Which orbitals give the best lower bound from a few operators: 5 electrons in 4 orbitals of Mn(CO)Cl⁻

Mn(CO)Cl⁻, bent to 120°. Bond lengths in Å: Mn–C 1.91; C–O 1.15. We keep 5 electrons in 4 localized ROHF/def2-SVP orbitals of the doublet, and freeze the other 52. Filled in the mean field: 1 = π(C–O), 2 = d(Mn). Half filled: 3 = σ*(Mn–C). Empty: 4 = π*(Mn–C–O).

Let a_p and b_p remove an up and a down electron from orbital p, and E_pq = a_p†a_q + b_p†b_q. Then H = Σ h_pq E_pq + ½ Σ (pq|rs) (E_pq E_rs − δ_qr E_ps) is defined by these rounded integrals, with h_pq = h_qp and (pq|rs) = (qp|rs) = (rs|pq). Any others are set to zero. That can drop small repulsion integrals, apart from their mean field, which we add to h. With that and the rounding, this H is only a model of the active space. Energies are in millihartree.
h11 = −1714, h22 = −1503, h33 = −854, h44 = −1223, h12 = 22, h13 = 12, h14 = −15, h23 = 51, h24 = 59, h34 = 118
(11|11) = 659, (11|22) = 213, (11|33) = 175, (11|44) = 438, (22|22) = 655, (22|33) = 263, (22|44) = 347, (33|33) = 221, (33|44) = 213, (44|44) = 457
(12|12) = 7, (13|13) = 10, (14|14) = 100, (23|23) = 10, (24|24) = 80, (34|34) = 21
(11|12) = 11, (11|13) = −42, (11|14) = 108, (11|23) = −30, (11|24) = 66, (11|34) = −77, (22|12) = 14, (22|13) = 13, (22|14) = −45, (22|24) = −146, (22|34) = −2, (33|13) = 7, (33|14) = −17, (33|23) = 2, (33|24) = −20, (33|34) = 4, (44|12) = −12, (44|14) = −27, (44|23) = −28, (44|24) = 28, (44|34) = −60
(12|13) = −6, (12|14) = 22, (12|23) = 4, (12|24) = −14, (12|34) = 4, (13|14) = −30, (13|24) = −2, (13|34) = 2, (14|23) = 4, (23|24) = −12, (23|34) = 9, (24|34) = −22

E₀ is the lowest energy of this finite-basis H for 5 electrons with total spin 1/2. ⟨H⟩ is linear in the moments γ_pq = ⟨E_pq⟩ and Γ(pq|rs) = ⟨E_pq E_rs⟩ − δ_qr γ_ps, the spin-free one- and two-electron reduced density matrices (RDMs). As H is real, we can take the state to be real, with γ_pq = γ_qp and Γ(pq|rs) = Γ(rs|pq) = Γ(qp|sr). Minimizing ⟨H⟩ over all values of the moments that meet a chosen set of necessary conditions is a semidefinite program, and gives a lower bound (the variational 2-RDM method, or bootstrap).

Our operators are the excitations E_pq, the triplet excitations M_pq = √6 b_p†a_q, the singlet pairs S_pq = b_q a_p + b_p a_q, the triplet pairs T_pq = √6 a_q a_p, the hole pairs S† and T†, and c_p = √2 a_p and c†. The square roots only clear fractions. Averaging a state over all directions of its spin leaves γ and Γ unchanged, so we always do so, for trial states too. Then γ and Γ determine the averages of our operators' products. Normal ordering gives
⟨S_pq†S_rs⟩ = Γ(pr|qs) + Γ(ps|qr)
⟨T_pq†T_rs⟩ = Γ(pr|qs) − Γ(ps|qr)
For holes, add 2δ_pq w_rs + 2δ_rs w_pq − δ_ps w_rq − δ_rq w_ps to each Γ(pq|rs), where w = δ − γ.

The N-representability conditions that we impose are:
- Sum rules, two for the number of electrons and one for the total spin: Σ γ_pp = 5, Σ_r Γ(pq|rr) = 4γ_pq and Σ Γ(pq|qp) = −4.
- Box bounds: 0 ≤ γ_pp ≤ 2, 0 ≤ Γ(pp|qq) ≤ 4, and any other γ is within ±1 and Γ within ±2.
- ⟨A†A⟩ ≥ 0 for each single operator A above.
- The square O†O has ⟨O†O⟩ ≥ 0 for every real combination O of the operators in a chosen basis, so that their moment matrix ⟨A†B⟩ is positive semidefinite. It has a block for each type of operator, and the constant 1 counts as type E. Complete blocks give the P (S, T), Q (S†, T†) and G (E, M) conditions.

This H is small enough to diagonalize, so we do that first. To make a trial state, we take the main kets of the exact lowest state, and optimize and round their amplitudes. This trial state, which we don't normalize, gives an upper bound. In its kets, pq creates the singlet pair a_p†b_q† + a_q†b_p†, pp creates a_p†b_p†, and a lone p creates a_p†.
ψ = 100|11 22 3⟩ − 10|11 44 3⟩ − 8|22 44 3⟩ + 6|11 24 3⟩ − 4|11 44 2⟩ + 3|11 34 2⟩ − 3|22 33 4⟩ − |11 33 4⟩ − |14 22 3⟩ − |22 33 1⟩
Its energy is U ≈ −4298.398, and its correlation energy, counted from its first ket, is 18.4. The orbitals hold 1.99, 1.97, 1.00 and 0.04 electrons. By the gap we mean U minus the lower bound, and by a gain or loss a rise or fall of the lower bound. We also solve with complete blocks beforehand, and use that bound and E₀ to judge our progress and decide when to stop.

We start with these operators in the basis:
Complete blocks: E, M, S, T
The bound is then −4318.37.

A complete block is the same condition in any orbitals, but a few operators are not, and nor are the box bounds. We add up to 9 operators in these orbitals, and then start again in atom-centred orbitals that span the same space. To set that budget, we made a first run in each set of orbitals, not shown here. Each could go past 9 operators while its gap was still large, but had to stop once it had 21 or more. They added 9 and 9 respectively. We took the smallest number, but at least 9. At each step we look for single operators or small groups that would rule out the current minimizer, and shortlist them, mainly by cheap estimates that use ψ. We try each candidate by solving again, and keep the one that raises the bound most per operator. Those that we show or work through are picked afterwards: the winner, and a sample that favours large gains and violations. Choices are made before rounding, and ties or very near ties are broken arbitrarily. Gains, losses and computed bounds follow from the rounded gaps, so a very small gain or loss shows as zero. Moments, matrix entries, weights and other diagnostics are each rounded from unrounded values, so they can disagree in the last digits, or show as zero when small. Numbers are computed in floating point unless they are called proved. Proved bounds are rounded outwards, and the windows between them come from the printed numbers, as do percentages. By the minimizer we mean the optimal moments, taken near their analytic centre if they aren't unique.

The dual solution is a certificate: it writes ⟨H⟩ as the bound plus nonnegative terms, such as weighted squares. A term's slack is its value in ψ, so the slacks add up to the gap and show where the bound, or ψ, falls short. In a tight certificate, an operator's square can therefore have a large weight only if the operator nearly annihilates ψ. A certificate's split into squares isn't unique, so squares that we quote in different places can come from different splits. If a square averages to −v at the minimizer, forcing it up to zero should raise the bound by about kv²/2, where k is its stiffness. A new operator often gains more than that, since it allows other squares too. One extra solve gives the stiffness of every square: 1/k = gᵀ(∇²Φ)⁻¹g, where g is the gradient of that average with respect to the independent moments, and Φ = −μ Σ log det is the interior-point solver's barrier, summed over the blocks and scalar inequalities, at the central path's point with μ = gap/200.

Step 1. The gap is 19.97. We try 22 candidates, and show 8.
Slack in each block or other part of the certificate, leaving out any that rounds to zero: single operators 0.7, E 14.8, M 2.7, S 1.8.
Terms with most slack, taking at most one from each block: the square of E11 + 0.71 E24 − 0.57 E22 − 0.96 + … with weight 174 has 9.
The off-diagonal moments that lower the minimizer's energy most, relative to ψ, are Γ(22|24) = 0.14 (0.09 in ψ; coefficient −292 in ⟨H⟩, counting every term with this moment), Γ(14|14) = −0.28 (−0.16 in ψ; coefficient 100 in ⟨H⟩) and Γ(11|14) = −0.07 (−0.02 in ψ; coefficient 216 in ⟨H⟩).
add | lowest eigenvector of the enlarged matrix | eigenvalue −v | eigenvector's square in ψ | k | kv²/2 | gain
S22†, S24† | 0.8 S22† − 0.5 S24† | −0.059 | 0.014 | 800 | 1.4 | 3.00
S22†, S33† | 0.7 S22† + 0.7 S33† | −0.33 | 0.023 | 12 | 0.65 | 0.50
S22†, S33†, S44† | 0.8 S22† + 0.6 S33† + 0.1 S44† | −0.38 | 0.008 | 13 | 0.94 | 3.45
S22†, S44† | S22† + 0.2 S44† | −0.10 | 0.017 | 700 | 3.5 | 2.90
S23†, S33† | 0.9 S33† + 0.4 S23† | −0.014 | 0.0026 | 300 | 0.03 | 0.05
T13†, T14†, T24† | 0.8 T14† − 0.5 T13† − 0.4 T24† | −0.081 | 0.0010 | 750 | 2.5 | 3.49
T14†, T24† | 0.9 T14† − 0.5 T24† | −0.044 | 0.0029 | 730 | 0.71 | 1.39
T14†, T34† | T14† + 0.07 T34† | −0.014 | 0.014 | 2600 | 0.25 | 0.45
We keep S22† and S24†. Since S22† puts an electron into the nearly full d(Mn), it nearly annihilates ψ, and its square averages to only 0.039 there. The new certificate has S22† in the square of S22† − 0.93 S24†, with weight 63, and its cross terms with S22† supply −235 of the coefficient −292 of Γ(22|24) in ⟨H⟩.

Step 2. The gap is 16.97. We try 15 candidates, and show 6.
(a) The minimizer has Γ(23|23) = −0.10 (0.00 in ψ; coefficient 10 in ⟨H⟩), Γ(22|22) = 1.83 (1.97 in ψ), γ22 = 1.91, γ33 = 1.02 and Γ(33|33) = 0.05. For O = S22† + S33†,
⟨O†O⟩ = [4 − 4γ22 + 2Γ(22|22)] + [4 − 4γ33 + 2Γ(33|33)] + 4Γ(23|23) = 0.02 + 0.02 − 0.40 = −0.36, against 0.046 in ψ.
Adding S33† would give the enlarged matrix the lowest eigenvalue −0.19, whose eigenvector's square has stiffness 12, which suggests a gain of 0.22. It gains 0.22. The new minimizer satisfies this square mainly by moving Γ(23|23) from −0.10 to 0.01.
(b) The minimizer has Γ(22|22) = 1.835 (1.97 in ψ), Γ(24|24) = −0.34 (−0.20 in ψ; coefficient 80 in ⟨H⟩), γ22 = 1.912, γ44 = 0.11 and Γ(44|44) = 0.10. For O = S22† + 0.2 S44†,
⟨O†O⟩ = [4 − 4γ22 + 2Γ(22|22)] + 0.04[4 − 4γ44 + 2Γ(44|44)] + 0.8Γ(24|24) = 0.022 + 0.150 − 0.272 = −0.100, against 0.039 in ψ.
Adding S44† would give eigenvalue −0.10 and stiffness 690, so we expect 3.5. It gains 4.32.
Gains from other candidates: S11†, S33† and S44† → 7.57; S12† → 0.54; T13†, T14† and T24† → 3.10; T14† and T34† → 0.57.
We keep S44†, which puts a singlet pair into π*(Mn–C–O). To see why S22† and S44† go together, note that S22†|11 44 3⟩ = S44†|11 22 3⟩. These kets have amplitudes −10 and 100 in ψ, so they cancel in S22† + 0.1 S44†. Its square averages to 0.00039 in ψ, against 0.039 for S22† alone. The new certificate has S44† in the square of S22† − 0.46 S24† + 0.11 S44†, with weight 89, and its cross terms with S44† supply 39 of the coefficient 80 of Γ(24|24) in ⟨H⟩.

Step 3. The gap is 12.65. We try 15 candidates, and show 8.
Slack by part: single operators 0.2, E 8.0, M 2.6, S 1.5, S† 0.4.
Terms with most slack: the square of E11 + 0.61 E14 + 0.46 E44 − 1.98 + … with weight 243 has 5.4; the square of S44 − 0.3 S34 + 0.16 S22 + 0.14 S11 + … with weight 48 has 1.5.
(a) The minimizer has Γ(13|13) = −0.092 (0.00 in ψ; coefficient 10 in ⟨H⟩), Γ(11|11) = 1.93 (1.99 in ψ), γ11 = 1.959, γ33 = 1.01 and Γ(33|33) = 0.05. For O = S11† + 0.9 S33†,
⟨O†O⟩ = [4 − 4γ11 + 2Γ(11|11)] + 0.81[4 − 4γ33 + 2Γ(33|33)] + 3.6Γ(13|13) = 0.02 + 0.05 − 0.33 = −0.26, against 0.034 in ψ.
Adding S11† and S33† would give eigenvalue −0.23 and stiffness 18, so we expect 0.48. They gain 3.25, and separately they gain 2.84 and 0.05.
(b) The minimizer has Γ(11|11) = 1.932 (1.99 in ψ), Γ(22|22) = 1.901 (1.97 in ψ), Γ(14|14) = −0.24 (−0.16 in ψ; coefficient 100 in ⟨H⟩), γ22 = 1.930, γ44 = 0.10, Γ(12|12) = 0.000, Γ(24|24) = −0.27 and Γ(44|44) = 0.08. For O = S11† + 0.8 S22† + 0.2 S44†,
⟨O†O⟩ = [4 − 4γ11 + 2Γ(11|11)] + 0.64[4 − 4γ22 + 2Γ(22|22)] + 0.04[4 − 4γ44 + 2Γ(44|44)] + 3.2Γ(12|12) + 0.8Γ(14|14) + 0.64Γ(24|24) = 0.028 + 0.052 + 0.150 + 0.000 − 0.192 − 0.173 = −0.135, against 0.012 in ψ.
Adding S11† would give eigenvalue −0.091 and stiffness 380, so we expect 1.6. It gains 2.84.
Gains from other candidates: S14† → 0.65; S23† → 0.13; S33† → 0.05; S34† → 0.41; T13† and T14† → 1.28; T13†, T14† and T24† → 1.75.
We keep S11†, which puts a singlet pair into π(C–O). Note that S11†|22 44 3⟩ = S44†|11 22 3⟩. These kets have amplitudes −8 and 100 in ψ, so they cancel in S11† + 0.08 S44†. Its square averages to 0.0035 in ψ, against 0.028 for S11† alone. The new certificate has S11† in the square of S11† + 0.5 S22† + 0.28 S24† + 0.19 S44†, with weight 48, and its cross terms with S11† supply 36 of the coefficient 100 of Γ(14|14) in ⟨H⟩.

Step 4. The gap is 9.81. We try 11 candidates, and show 6.
(a) The minimizer has Γ(11|11) = 1.952 (1.985 in ψ) and Γ(13|14) = 0.11 (0.03 in ψ; coefficient −60 in ⟨H⟩). For A = S11†, B = S34† and C = S44†,
⟨A†A⟩ = 4 − 4γ11 + 2Γ(11|11) = 0.045
⟨A†B⟩ = 2Γ(13|14) = 0.21, ⟨B†B⟩ = 2 − γ33 − γ44 + Γ(33|44) + Γ(34|43) = 0.98
⟨A†C⟩ = 2Γ(14|14) = −0.38, ⟨B†C⟩ = −2γ34 + 2Γ(34|44) = 0.08, ⟨C†C⟩ = 4 − 4γ44 + 2Γ(44|44) = 3.80
So O = A − 0.2B + 0.1C has ⟨O†O⟩ = −0.041, against 0.021 in ψ.
Adding S34† would give eigenvalue −0.043 and stiffness 1200, so we expect 1.1. It gains 2.35.
(b) The minimizer has γ34 = −0.037 (−0.003 in ψ; coefficient 236 in ⟨H⟩) and γ44 = 0.08 (0.04 in ψ). For A = T14† and B = T13†,
⟨A†A⟩ = 6 − 3γ11 − 3γ44 + Γ(11|44) − Γ(14|41) = 0
⟨A†B⟩ = −3γ34 + Γ(11|34) − Γ(13|41) = 0.052, ⟨B†B⟩ = 6 − 3γ11 − 3γ33 + Γ(11|33) − Γ(13|31) = 0.02
So O = A − 0.8B has ⟨O†O⟩ = −0.070, against 0.0034 in ψ.
Adding T13† and T14† would give eigenvalue −0.044 and stiffness 1400, so we expect 1.4. They gain 1.91.
(c) The minimizer has Γ(23|23) = −0.11 (0.00 in ψ; coefficient 10 in ⟨H⟩), Γ(22|22) = 1.89 (1.97 in ψ), γ33 = 1.028 (1.000 in ψ), γ22 = 1.92 and Γ(33|33) = 0.06. For O = S33† + 0.9 S22†,
⟨O†O⟩ = [4 − 4γ33 + 2Γ(33|33)] + 0.81[4 − 4γ22 + 2Γ(22|22)] + 3.6Γ(23|23) = 0.01 + 0.08 − 0.40 = −0.31, against 0.038 in ψ.
Adding S33† would give eigenvalue −0.22 and stiffness 14, so we expect 0.34. It gains 0.41.
Gains from other candidates: S14† → 1.66; S23† → 0.74; T14† and T24† → 0.20.
We keep S34†, which puts a singlet pair into σ*(Mn–C) and π*(Mn–C–O).

In tables, O combines the new operators, and perhaps some already in the basis, so that its square has a negative average at the minimizer.

Steps 5 to 8, showing only what we keep:
step | gap | add | O | ⟨O†O⟩ | in ψ | gain
5 | 7.46 | S14† | S14† + 0.4 S11† | −0.014 | 0.0030 | 1.41
6 | 6.05 | S13† | S13† − 0.8 S14† − 0.4 S11† | −0.035 | 0.0053 | 1.72
7 | 4.33 | S33† | S33† + 0.9 S11† | −0.37 | 0.029 | 1.35
8 | 2.976 | S23† | S23† − 0.5 S11† + 0.2 S34† | −0.034 | 0.030 | 0.699

With 9 operators added, the bound is −4300.675 and the gap is 2.277.

The sum-of-squares certificate for the conditions that we chose, rounded to rational numbers and verified in exact arithmetic, proves E₀ ≥ −4300.675. These are some of its main squares:
weight | operator | slack
126 | S11† + 0.26 S22† + 0.12 S44† − 0.11 S23† + … | 0.16
55 | S44 − 0.38 S34 + 0.11 S22 − 0.1 S23 + … | 0.28
48 | E24 + 0.85 E11 + 0.68 E44 − 2.28 + … | 0.68
Since S11† puts an electron into the nearly full π(C–O), it nearly annihilates ψ, and its square averages to only 0.028 there.

With the trial state, we have proved −4300.675 ≤ E₀ ≤ −4298.397, a window of 2.278, or 12% of ψ's correlation energy. Our earlier diagonalization gave E₀ ≈ −4298.608, so the lower bound is off by 2.067 and the upper by 0.211.

Now take atom-centred orbitals. In terms of the first set of orbitals χ, they are:
1 = p(C) ≈ 0.46χ1 − 0.31χ2 + 0.30χ3 − 0.77χ4
2 = p(O) ≈ 0.89χ1 + 0.10χ2 − 0.17χ3 + 0.42χ4
3 = d(Mn) ≈ 0.06χ1 + 0.94χ2 + 0.05χ3 − 0.32χ4
4 = s(Mn) ≈ 0.07χ2 + 0.94χ3 + 0.35χ4
The integrals are rounded afresh, so E₀ may change a little:
h11 = −1349, h22 = −1625, h33 = −1505, h44 = −817, h12 = −183, h13 = 47, h14 = 18, h23 = −8, h24 = −10, h34 = 32
(11|11) = 582, (11|22) = 369, (11|33) = 278, (11|44) = 196, (22|22) = 805, (22|33) = 179, (22|44) = 147, (33|33) = 783, (33|44) = 277, (44|44) = 226
(12|12) = 7, (13|13) = 4, (14|14) = 7, (34|34) = 7
(11|12) = 8, (11|13) = 7, (11|14) = −37, (11|23) = 3, (11|24) = 5, (11|34) = −18, (22|12) = 5, (22|13) = 8, (22|14) = −21, (22|23) = −6, (22|24) = 20, (22|34) = −10, (33|12) = −10, (33|13) = 17, (33|14) = −5, (33|23) = −10, (33|24) = 2, (33|34) = −31, (44|12) = −3, (44|14) = 2
(13|14) = −2

As before, we first diagonalize H, solve with complete blocks, and make a trial state:
ψ = 100|22 33 4⟩ + 65|12 33 4⟩ − 57|13 22 4⟩ + 48|22 33 1⟩ + 30|11 23 4⟩ − 27|11 33 2⟩ + 22|11 33 4⟩ + 14|11 22 3⟩ + 8|11 22 4⟩ − 7|22 44 3⟩ − 6|14 22 3⟩ − 5|12 44 3⟩ − 4|11 34 2⟩ − 2|11 44 3⟩
Its energy is U ≈ −4296.442, and its correlation energy, counted from the determinant of its most occupied natural orbitals, is 20. The orbitals hold 0.79, 1.59, 1.72 and 0.90 electrons.

With the same starting basis, the bound is −4309.03.

Step 1. The gap is 12.59. We try 22 candidates, and show 11.
(a) The minimizer has Γ(22|22) = 1.14 (1.22 in ψ). For A = S22† and B = S12†,
⟨A†A⟩ = 4 − 4γ22 + 2Γ(22|22) = 0
⟨A†B⟩ = −2γ12 + 2Γ(12|22) = −0.18, ⟨B†B⟩ = 2 − γ11 − γ22 + Γ(11|22) + Γ(12|21) = 0.61
So O = A + 0.3B has ⟨O†O⟩ = −0.053, against 0.0009 in ψ.
Adding S12† and S22† would give eigenvalue −0.048 and stiffness 8600, so we expect 10. They gain 5.51.
(b) The minimizer has Γ(22|22) = 1.14 (1.22 in ψ). For A = S22† and B = S13†,
⟨A†A⟩ = 4 − 4γ22 + 2Γ(22|22) = 0
⟨A†B⟩ = 2Γ(12|32) = 0.16, ⟨B†B⟩ = 2 − γ11 − γ33 + Γ(11|33) + Γ(13|31) = 0.44
So O = A − 0.3B has ⟨O†O⟩ = −0.056, against 0.0052 in ψ.
Adding S13† and S22† would give eigenvalue −0.051 and stiffness 4200, so we expect 5.5. They gain 4.64.
(c) The minimizer has Γ(33|33) = 1.38 (1.45 in ψ). For A = S33† and B = S34†,
⟨A†A⟩ = 4 − 4γ33 + 2Γ(33|33) = 0
⟨A†B⟩ = −2γ34 + 2Γ(33|34) = 0.039, ⟨B†B⟩ = 2 − γ33 − γ44 + Γ(33|44) + Γ(34|43) = 0.28
So O = A − 0.1B has ⟨O†O⟩ = −0.0050, against 0.012 in ψ.
Adding S33† and S34† would give eigenvalue −0.0054 and stiffness 6700, so we expect 0.10. They gain 0.23.
Gains from other candidates: S11† and S12† → 0.94; S11† and S22† → 4.65; S12† and S33† → 0.44; S14†, S33† and S44† → 0.66; S33† and S44† → 0.66; S34† and S44† → 0.28; T12†, T13† and T34† → 0.52; T13†, T23† and T34† → 0.18.
We keep S12† and S22†. Note that S22†|11 33 4⟩ = −S12†|12 33 4⟩. These kets have amplitudes 22 and 65 in ψ, so they cancel in S22† + 0.34 S12†. Its square averages to 0.00001 in ψ, against 0.064 for S22† alone. The new certificate has S12† in the square of S22† + 0.29 S12†, with weight 156, and its cross terms with S12† supply −180 of the coefficient −366 of γ12 in ⟨H⟩.

Step 2. The gap is 7.08. We try 22 candidates.
Terms with most slack: the square of E11 + 0.51 E21 + 0.5 E22 − 1.69 + … with weight 99 has 2.1; the square of S33† with weight 101 has 0.9; the square of S12 − 0.96 S11 − 0.57 S13 − 0.46 S22 + … with weight 40 has 0.7.
Off the diagonal, the energy is lowered most by Γ(33|34) = 0.22 (0.18 in ψ; coefficient −62 in ⟨H⟩), Γ(11|34) = 0.234 (0.199 in ψ; coefficient −36 in ⟨H⟩) and Γ(22|34) = 0.35 (0.31 in ψ; coefficient −20 in ⟨H⟩).
As a check, we then solve for each operator not yet in block S†, with these gains: S11† → 1.86; S13† → 0.49; S14† → 0.09; S23† → 0.09; S24† → 0.14; S33† → 1.66; S34† → 0.06; S44† → 0.00.
The best of these is also the best of our candidates. We keep S11†, which puts a singlet pair into p(C). The operator S11† + 1.8 S12† puts an electron into the bonding combination of p(C) and p(O), φ1 + 1.8φ2 (where φ_p is orbital p), which already holds 1.99 electrons. So its square averages to only 0.039 in ψ, against 1.3 for S11† alone. The new certificate has S11† in the square of S12† + 0.73 S11† − 0.25 S22†, with weight 82, and its cross terms with S11† supply −241 of the coefficient −366 of γ12 in ⟨H⟩.

Step 3. The gap is 5.22. We try 22 candidates, and show 10.
Slack by part: single operators 0.8, E 2.2, M 1.5, S 0.5, S† 0.2.
Terms with most slack: the square of E11 + 0.97 E33 − 0.8 E34 − 1.94 + … with weight 17 has 1.4; the square of S33† with weight 100 has 0.8.
(a) The minimizer has γ11 = 0.814 (0.785 in ψ). For A = T13† and B = T14†,
⟨A†A⟩ = 6 − 3γ11 − 3γ33 + Γ(11|33) − Γ(13|31) = 0.0048
⟨A†B⟩ = −3γ34 + Γ(11|34) − Γ(13|41) = −0.131, ⟨B†B⟩ = 6 − 3γ11 − 3γ44 + Γ(11|44) − Γ(14|41) = 1.94
So O = A + 0.07B has ⟨O†O⟩ = −0.0040, against 0.0023 in ψ.
Adding T13† and T14† would give eigenvalue −0.0041 and stiffness 1100, so we expect 0.01. They gain 0.00.
(b) The minimizer has Γ(33|33) = 1.40 (1.45 in ψ). For A = S33†, B = S22† and C = S12†,
⟨A†A⟩ = 4 − 4γ33 + 2Γ(33|33) = 0
⟨A†B⟩ = 2Γ(23|23) = 0.005, ⟨B†B⟩ = 4 − 4γ22 + 2Γ(22|22) = 0.05
⟨A†C⟩ = 2Γ(13|23) = −0.089, ⟨B†C⟩ = −2γ12 + 2Γ(12|22) = −0.17, ⟨C†C⟩ = 2 − γ11 − γ22 + Γ(11|22) + Γ(12|21) = 0.56
So O = A + 0.7B + 0.4C has ⟨O†O⟩ = −0.045, against 0.0009 in ψ.
Adding S33† would give eigenvalue −0.028 and stiffness 1300, so we expect 0.51. It gains 1.26.
(c) The minimizer has γ11 = 0.814 (0.785 in ψ). For A = T13†, B = T12† and C = T34†,
⟨A†A⟩ = 6 − 3γ11 − 3γ33 + Γ(11|33) − Γ(13|31) = 0.005
⟨A†B⟩ = −3γ23 + Γ(11|23) − Γ(12|31) = 0.016, ⟨B†B⟩ = 6 − 3γ11 − 3γ22 + Γ(11|22) − Γ(12|21) = 0
⟨A†C⟩ = 3γ14 + Γ(13|34) − Γ(14|33) = −0.06, ⟨B†C⟩ = Γ(13|24) − Γ(14|23) = −0.01, ⟨C†C⟩ = 6 − 3γ33 − 3γ44 + Γ(33|44) − Γ(34|43) = 0.35
So O = A − 0.8B + 0.1C has ⟨O†O⟩ = −0.028, against 0.0029 in ψ.
Adding T12†, T13† and T34† would give eigenvalue −0.017 and stiffness 1200, so we expect 0.17. They gain 0.19.
Gains from other candidates: S14†, S33† and S44† → 1.85; S24†, S33† and S44† → 1.90; S33† and S44† → 1.78; S44† → 0.01; T12† and T13† → 0.14; T12† and T23† → 0.12; T13†, T23† and T34† → 0.08.
We keep S33†, which puts a singlet pair into d(Mn). Note that S33†|11 22 4⟩ = −S12†|12 33 4⟩. These kets have amplitudes 8 and 65 in ψ, so they cancel in S33† + 0.12 S12†. Its square averages to 0.000053 in ψ, against 0.0085 for S33† alone. The new certificate has S33† in the square of S33† + 0.21 S22† + 0.17 S12† + …, with weight 93.

Step 4. The gap is 3.96. We try 19 candidates, and show 8.
(a) The minimizer has Γ(22|22) = 1.195 (1.222 in ψ) and Γ(12|32) = 0.093 (0.078 in ψ; coefficient 0 in ⟨H⟩). For A = S22† and B = S13†,
⟨A†A⟩ = 4 − 4γ22 + 2Γ(22|22) = 0.055
⟨A†B⟩ = 2Γ(12|32) = 0.185, ⟨B†B⟩ = 2 − γ11 − γ33 + Γ(11|33) + Γ(13|31) = 0.43
So O = A − 0.4B has ⟨O†O⟩ = −0.024, against 0.0009 in ψ.
Adding S13† would give eigenvalue −0.036 and stiffness 1500, so we expect 1.0. It gains 1.00.
(b) The minimizer has Γ(34|34) = −0.103 (0.00 in ψ; coefficient 7 in ⟨H⟩), Γ(33|33) = 1.393 (1.45 in ψ), γ33 = 1.695, γ44 = 0.91 and Γ(44|44) = 0.05. For O = S33† + 0.4 S44†,
⟨O†O⟩ = [4 − 4γ33 + 2Γ(33|33)] + 0.16[4 − 4γ44 + 2Γ(44|44)] + 1.6Γ(34|34) = 0.006 + 0.074 − 0.165 = −0.085, against 0.077 in ψ.
Adding S44† would give eigenvalue −0.081 and stiffness 71, so we expect 0.23. It gains 0.52.
(c) The minimizer has Γ(34|34) = −0.10 (0.00 in ψ; coefficient 7 in ⟨H⟩) and Γ(33|33) = 1.39 (1.45 in ψ). For A = S33†, B = S44† and C = S14†,
⟨A†A⟩ = 4 − 4γ33 + 2Γ(33|33) = 0.00
⟨A†B⟩ = 2Γ(34|34) = −0.21, ⟨B†B⟩ = 4 − 4γ44 + 2Γ(44|44) = 0.45
⟨A†C⟩ = 2Γ(13|43) = −0.09, ⟨B†C⟩ = −2γ14 + 2Γ(14|44) = −0.48, ⟨C†C⟩ = 2 − γ11 − γ44 + Γ(11|44) + Γ(14|41) = 0.60
So O = A + 0.7B + 0.6C has ⟨O†O⟩ = −0.37, against 0.009 in ψ.
Adding S14† and S44† would give eigenvalue −0.20 and stiffness 43, so we expect 0.86. They gain 0.59, and separately they gain 0.23 and 0.52.
Gains from other candidates: S14† → 0.23; S24† and S44† → 0.64; S34† and S44† → 0.66; T12†, T13† and T23† → 0.62; T12† and T23† → 0.16.
We keep S13†, which puts a singlet pair into p(C) and d(Mn). The operator S13† − 0.5 S11† puts an electron into the bonding combination of d(Mn) and p(C), φ3 − 0.5φ1, which already holds 1.97 electrons. So its square averages to only 0.0062 in ψ, against 0.39 for S13† alone. The new certificate has S13† in the square of S22† + 0.75 S12† + 0.73 S33† + 0.35 S11† − 0.2 S13†, with weight 73, and its cross terms with S13† supply 62 of the coefficient 94 of γ13 in ⟨H⟩.

Step 5. The gap is 2.959. We try 14 candidates, and show 5.
Slack by part: E 1.42, M 0.92, S 0.49, S† 0.13.
(a) The minimizer has Γ(34|34) = −0.11 (0.00 in ψ; coefficient 7 in ⟨H⟩). For A = S33†, B = S44† and C = S14†,
⟨A†A⟩ = 4 − 4γ33 + 2Γ(33|33) = 0.01
⟨A†B⟩ = 2Γ(34|34) = −0.22, ⟨B†B⟩ = 4 − 4γ44 + 2Γ(44|44) = 0.44
⟨A†C⟩ = 2Γ(13|43) = −0.08, ⟨B†C⟩ = −2γ14 + 2Γ(14|44) = −0.48, ⟨C†C⟩ = 2 − γ11 − γ44 + Γ(11|44) + Γ(14|41) = 0.60
So O = A + 0.8B + 0.5C has ⟨O†O⟩ = −0.37, against 0.030 in ψ.
Adding S14† and S44† would give eigenvalue −0.24 and stiffness 33, so we expect 1.0. They gain 0.733, and separately they gain 0.193 and 0.560.
(b) The minimizer has Γ(33|33) = 1.421 (1.451 in ψ). For A = S33†, B = S22† and C = S14†,
⟨A†A⟩ = 4 − 4γ33 + 2Γ(33|33) = 0.0061
⟨A†B⟩ = 2Γ(23|23) = 0.019, ⟨B†B⟩ = 4 − 4γ22 + 2Γ(22|22) = 0.06
⟨A†C⟩ = 2Γ(13|43) = −0.076, ⟨B†C⟩ = 2Γ(12|42) = −0.05, ⟨C†C⟩ = 2 − γ11 − γ44 + Γ(11|44) + Γ(14|41) = 0.60
So O = A − 0.2B + 0.1C has ⟨O†O⟩ = −0.0063, against 0.0053 in ψ.
Adding S14† would give eigenvalue −0.0082 and stiffness 2400, so we expect 0.081. It gains 0.193.
(c) The minimizer has Γ(34|34) = −0.110 (0.00 in ψ; coefficient 7 in ⟨H⟩), Γ(33|33) = 1.421 (1.451 in ψ), γ33 = 1.709, γ44 = 0.91 and Γ(44|44) = 0.04. For O = S33† + 0.4 S44†,
⟨O†O⟩ = [4 − 4γ33 + 2Γ(33|33)] + 0.16[4 − 4γ44 + 2Γ(44|44)] + 1.6Γ(34|34) = 0.006 + 0.070 − 0.176 = −0.100, against 0.077 in ψ.
Adding S44† would give eigenvalue −0.13 and stiffness 47, so we expect 0.40. It gains 0.560.
Gains from other candidates: S24† → 0.160; T12†, T14† and T24† → 0.204.
We keep S44†, which puts a singlet pair into s(Mn).

Steps 6 to 8, showing only what we keep:
step | gap | add | O | ⟨O†O⟩ | in ψ | gain
6 | 2.399 | S34† | S34† − 0.7 S22† + 0.7 S44† − 0.3 S12† | −0.066 | 0.0060 | 0.438
7 | 1.961 | S14† | S44† + 0.9 S14† + 0.2 S11† | −0.018 | 0.010 | 0.169
8 | 1.792 | S24† | S24† + 0.7 S22† − 0.6 S44† − 0.3 S11† | −0.030 | 0.0092 | 0.276

With 9 operators added, the bound is −4297.958 and the gap is 1.516.

The sum-of-squares certificate for the conditions that we chose, rounded to rational numbers and verified in exact arithmetic, proves E₀ ≥ −4297.959. These are some of its main squares:
weight | operator | slack
44 | S12† + 0.9 S11† − 0.43 S13† − 0.16 S34† + … | 0.06
42 | S12 − 0.99 S11 − 0.59 S13 − 0.41 S22 + … | 0.40
21 | M23 + 0.83 M32 + 0.59 M13 − 0.42 M12 + … | 0.19

With the trial state, we have proved −4297.959 ≤ E₀ ≤ −4296.442, a window of 1.517, or 7.6% of ψ's correlation energy. Our earlier diagonalization gave E₀ ≈ −4296.526, so the lower bound is off by 1.433 and the upper by 0.084.

Each set of orbitals has its own trial state, and complete blocks would leave them gaps of 1.551 and 1.339. So to compare them, we give how far each gap is above that:
operators added, at most | localized orbitals | atom-centred orbitals
0 | 18.42 | 11.25
2 | 15.42 | 5.74
4 | 8.26 | 2.62
5 | 5.91 | 1.620
7 | 2.78 | 0.622
9 | 0.726 | 0.177